Ising chain, with J₁, J₂, J₃, J₄, K, L and h

An infinite chain has spins σ = ±1. The energy is the sum over i of w = J₁σᵢ₋₁σᵢ + J₂σᵢ₋₂σᵢ + J₃σᵢ₋₃σᵢ + J₄σᵢ₋₄σᵢ + Kσᵢ₋₂σᵢ₋₁σᵢ + Lσᵢ₋₄σᵢ₋₃σᵢ₋₁σᵢ − hσᵢ. Bound the least energy per site, E₀, over all sequences, for (J₁, J₂, J₃, J₄, K, L, h) = (6, −4, −8, 5, −2, 2, 4), (2, −1, 1, 2, 2, 2, 9) and (−2, 1, 5, 8, −3, 5, 5).

A sequence is a walk v → v′ on 16 states, the last four symbols, and w(x) is the cost of appending x. For any function u, u(v′) − u(v) telescopes, so E₀ ≥ min [w + u(v′) − u(v)] over all steps. Any cycle's mean cost is an upper bound, and the best u reaches the minimum mean cycle.

For (6, −4, −8, 5, −2, 2, 4), no step is cheaper than appending + to −++−, so E₀ ≥ −6 − 4 − 8 − 5 + 2 + 2 − 4 = −23. Howard's policy iteration chooses one step p from each state, at first the cheapest. It keeps the best cycle, reroutes the states that miss it, and solves u(v) = w − (cycle mean) + u(v′) along p. The next round takes the steps of least w + u(v′). The table gives each round's p, after rerouting, and its u.

v | w(+) | w(−) | p₁ | u₁
++++ | −5 | 5 | − | 12
+++− | −17 | 17 | + | −5
++−+ | 7 | −7 | − | 0
++−− | −13 | 13 | + | −8
+−++ | 7 | −7 | − | −6
+−+− | 3 | −3 | − | −5
+−−+ | 19 | −19 | − | −7
+−−− | 7 | −7 | − | 9
−+++ | −19 | 19 | + | 5
−++− | −23 | 23 | + | −11
−+−+ | −7 | 7 | + | −1
−+−− | −19 | 19 | + | −14
−−++ | 1 | −1 | − | 0
−−+− | −11 | 11 | + | 0
−−−+ | 13 | −13 | − | −1
−−−− | −7 | 7 | + | 4

Round 1: repeating (−−+−++−+) gives E₀ ≤ −12. Take u = u₁. Then no excess Δ = w + u(v′) − u(v) + 12 is negative:

v | u | Δ(+) | Δ(−)
++++ | 12 | 7 | 0
+++− | −5 | 0 | 26
++−+ | 0 | 13 | 0
++−− | −8 | 0 | 42
+−++ | −6 | 30 | 0
+−+− | −5 | 19 | 0
+−−+ | −7 | 38 | 0
+−−− | 9 | 9 | 0
−+++ | 5 | 0 | 21
−++− | −11 | 0 | 38
−+−+ | −1 | 0 | 15
−+−− | −14 | 0 | 54
−−++ | 0 | 18 | 0
−−+− | 0 | 0 | 9
−−−+ | −1 | 26 | 0
−−−− | 4 | 0 | 19

Δ vanishes along −−+− → −+−+ → +−++ → −++− → ++−+ → +−+− → −+−− → +−−+ → −−+−, which repeats (++−+−−+−), so E₀ = (J₃ − J₁ − 2J₄)/2 = −12. No other cycle ties. A cheapest fault, …(++−+−−+−) −+− (++−+−−+−)…, pays 9 on −−+− → −+−−. Now vary J₂ alone. As E₀ is concave, certificates at the crossings and limits (not shown) prove the whole table.

a ground state | E₀ | range
(+) | J₂ − 1 | J₂ ≤ −11
(++−+−−+−) | −12 | −11 ≤ J₂ ≤ 5
(+−−) | (−31 − J₂)/3 | 5 ≤ J₂ ≤ 20
(++−−) | 3 − J₂ | J₂ ≥ 20

For (2, −1, 1, 2, 2, 2, 9), no step is cheaper than appending + to −−+−, so E₀ ≥ −2 − 1 − 1 − 2 − 2 − 2 − 9 = −19.

v | w(+) | w(−) | p₁ | u₁ | p₂ | u₂ | p₃ | u₃ | p₄ | u₄ | p₅ | u₅
++++ | −1 | 1 | + | 0 | − | −2 | − | −2 | − | 0 | − | 0
+++− | −13 | 13 | + | −28 | + | −8 | + | −8 | + | −54/7 | + | −54/7
++−+ | −3 | 3 | + | −16 | − | 0 | − | 0 | − | −10/7 | − | −10/7
++−− | −7 | 7 | + | −28 | + | −4 | + | −4 | + | −26/7 | + | −36/7
+−++ | −7 | 7 | + | −14 | − | 4 | − | 4 | + | −18/7 | + | −18/7
+−+− | −11 | 11 | + | −34 | + | −8 | + | −8 | + | −78/7 | + | −78/7
+−−+ | −9 | 9 | + | −22 | − | −2 | − | −2 | − | −24/7 | + | −34/7
+−−− | −5 | 5 | + | −26 | − | 0 | + | −2 | + | −12/7 | + | −22/7
−+++ | −9 | 9 | + | −8 | − | 6 | + | −6 | + | −16/7 | + | −16/7
−++− | −13 | 13 | + | −28 | + | −8 | + | −8 | + | −54/7 | + | −54/7
−+−+ | −11 | 11 | + | −24 | + | −2 | + | −2 | + | −48/7 | + | −48/7
−+−− | −7 | 7 | + | −28 | + | −4 | + | −4 | + | −26/7 | + | −36/7
−−++ | −7 | 7 | + | −14 | − | 4 | − | 4 | + | −18/7 | + | −18/7
−−+− | −19 | 19 | + | −42 | + | −16 | + | −16 | + | −134/7 | + | −134/7
−−−+ | −9 | 9 | + | −22 | − | −2 | − | −2 | − | −24/7 | + | −34/7
−−−− | −13 | 13 | + | −34 | + | −10 | + | −10 | + | −68/7 | + | −78/7

Gaps are relative to the full range of the energy per site, from the minimum to the maximum mean cycle, 138/7.
Round 1: repeating (+) gives E₀ ≤ −1. The worst step, ++++ → +++−, gives E₀ ≥ 1 − 28 = −27, a gap of 132%.
Round 2: repeating (−++−+) gives E₀ ≤ −5. The worst step, −+++ → ++++, gives E₀ ≥ −9 − 2 − 6 = −17, a gap of 61%.
Round 3: repeating (−++−+) gives E₀ ≤ −5. A worst step, +−++ → −+++, gives E₀ ≥ −7 − 6 − 4 = −17, a gap of 61%.
Round 4: repeating (−+−++++) gives E₀ ≤ −47/7. A worst step, +−−+ → −−++, gives E₀ ≥ −9 − 18/7 + 24/7 = −57/7, a gap of 7.2%.
Round 5: repeating (−+−++++) gives E₀ ≤ −47/7. Take u = u₅. Then no excess Δ = w + u(v′) − u(v) + 47/7 is negative:

v | u | Δ(+) | Δ(−)
++++ | 0 | 40/7 | 0
+++− | −54/7 | 0 | 156/7
++−+ | −10/7 | 18/7 | 0
++−− | −36/7 | 0 | 110/7
+−++ | −18/7 | 0 | 60/7
+−+− | −78/7 | 0 | 166/7
+−−+ | −34/7 | 0 | 10/7
+−−− | −22/7 | 0 | 26/7
−+++ | −16/7 | 0 | 72/7
−++− | −54/7 | 0 | 156/7
−+−+ | −48/7 | 0 | 94/7
−+−− | −36/7 | 0 | 110/7
−−++ | −18/7 | 0 | 60/7
−−+− | −134/7 | 0 | 278/7
−−−+ | −34/7 | 0 | 10/7
−−−− | −78/7 | 0 | 138/7

Δ vanishes along +−+− → −+−+ → +−++ → −+++ → ++++ → +++− → ++−+ → +−+−, which repeats (++++−+−), so E₀ = (3J₂ − J₁ − J₃ − J₄ − K − 5L − 3h)/7 = −47/7. No other cycle ties. A cheapest fault, …(++++−+−) ++++−++++−+− (++++−+−)…, pays 18/7 on ++−+ → +−++. Now vary J₄ alone.

a ground state | E₀ | range
(+++−) | (2J₄ − 11)/2 | J₄ ≤ −11/8
(++++−) | (J₄ − 33)/5 | −11/8 ≤ J₄ ≤ 1/2
(++++−+−) | (−45 − J₄)/7 | 1/2 ≤ J₄ ≤ 23/4
(++−+−) | (−19 − 3J₄)/5 | 23/4 ≤ J₄ ≤ 33/4
(++−+−−+−) | (−1 − 2J₄)/2 | J₄ ≥ 33/4

For (−2, 1, 5, 8, −3, 5, 5), no step is cheaper than appending + to −−−−, so E₀ ≥ 2 − 1 − 5 − 8 − 3 − 5 − 5 = −25.

v | w(+) | w(−) | p₁ | u₁
++++ | 9 | −9 | − | 0
+++− | 9 | −9 | − | −5/2
++−+ | 13 | −13 | − | 1
++−− | 1 | −1 | − | −5
+−++ | −11 | 11 | + | −5
+−+− | 9 | −9 | − | 5/2
+−−+ | −7 | 7 | + | −13/2
+−−− | 1 | −1 | − | −31/2
−+++ | −17 | 17 | + | −11/2
−++− | 3 | −3 | − | 7/2
−+−+ | −13 | 13 | + | −13/2
−+−− | −5 | 5 | + | 0
−−++ | −17 | 17 | + | −11
−−+− | −17 | 17 | + | −12
−−−+ | −13 | 13 | + | −25/2
−−−− | −25 | 25 | + | −26

Round 1: repeating (−−−−++++) gives E₀ ≤ −23/2. Take u = u₁. Then no excess Δ = w + u(v′) − u(v) + 23/2 is negative:

v | u | Δ(+) | Δ(−)
++++ | 0 | 41/2 | 0
+++− | −5/2 | 24 | 0
++−+ | 1 | 37/2 | 0
++−− | −5 | 11 | 0
+−++ | −5 | 0 | 31
+−+− | 5/2 | 23/2 | 0
+−−+ | −13/2 | 0 | 13
+−−− | −31/2 | 31/2 | 0
−+++ | −11/2 | 0 | 63/2
−++− | 7/2 | 12 | 0
−+−+ | −13/2 | 0 | 67/2
−+−− | 0 | 0 | 1
−−++ | −11 | 0 | 43
−−+− | −12 | 0 | 81/2
−−−+ | −25/2 | 0 | 25
−−−− | −26 | 0 | 73/2

Δ vanishes along −−−− → −−−+ → −−++ → −+++ → ++++ → +++− → ++−− → +−−− → −−−−, which repeats (++++−−−−), so E₀ = (J₁ − J₃ − 2J₄)/2 = −23/2. No other cycle ties. A cheapest fault, …(++++−−−−) ++++−−++++−−−− (++++−−−−)…, pays 11 on ++−− → +−−+. Now vary J₃ alone.

a ground state | E₀ | range
(+−−) | (4 + 3J₃)/3 | J₃ ≤ −50/3
(++−+−−+−) | (J₃ − 14)/2 | −50/3 ≤ J₃ ≤ −6
(++++−+−−+−) | (J₃ − 44)/5 | −6 ≤ J₃ ≤ −2/7
(++++−−−−) | (−18 − J₃)/2 | −2/7 ≤ J₃ ≤ 46/3
(++++−−−) | (−40 − 5J₃)/7 | 46/3 ≤ J₃ ≤ 74/3
(+++−−−) | (4 − 3J₃)/3 | J₃ ≥ 74/3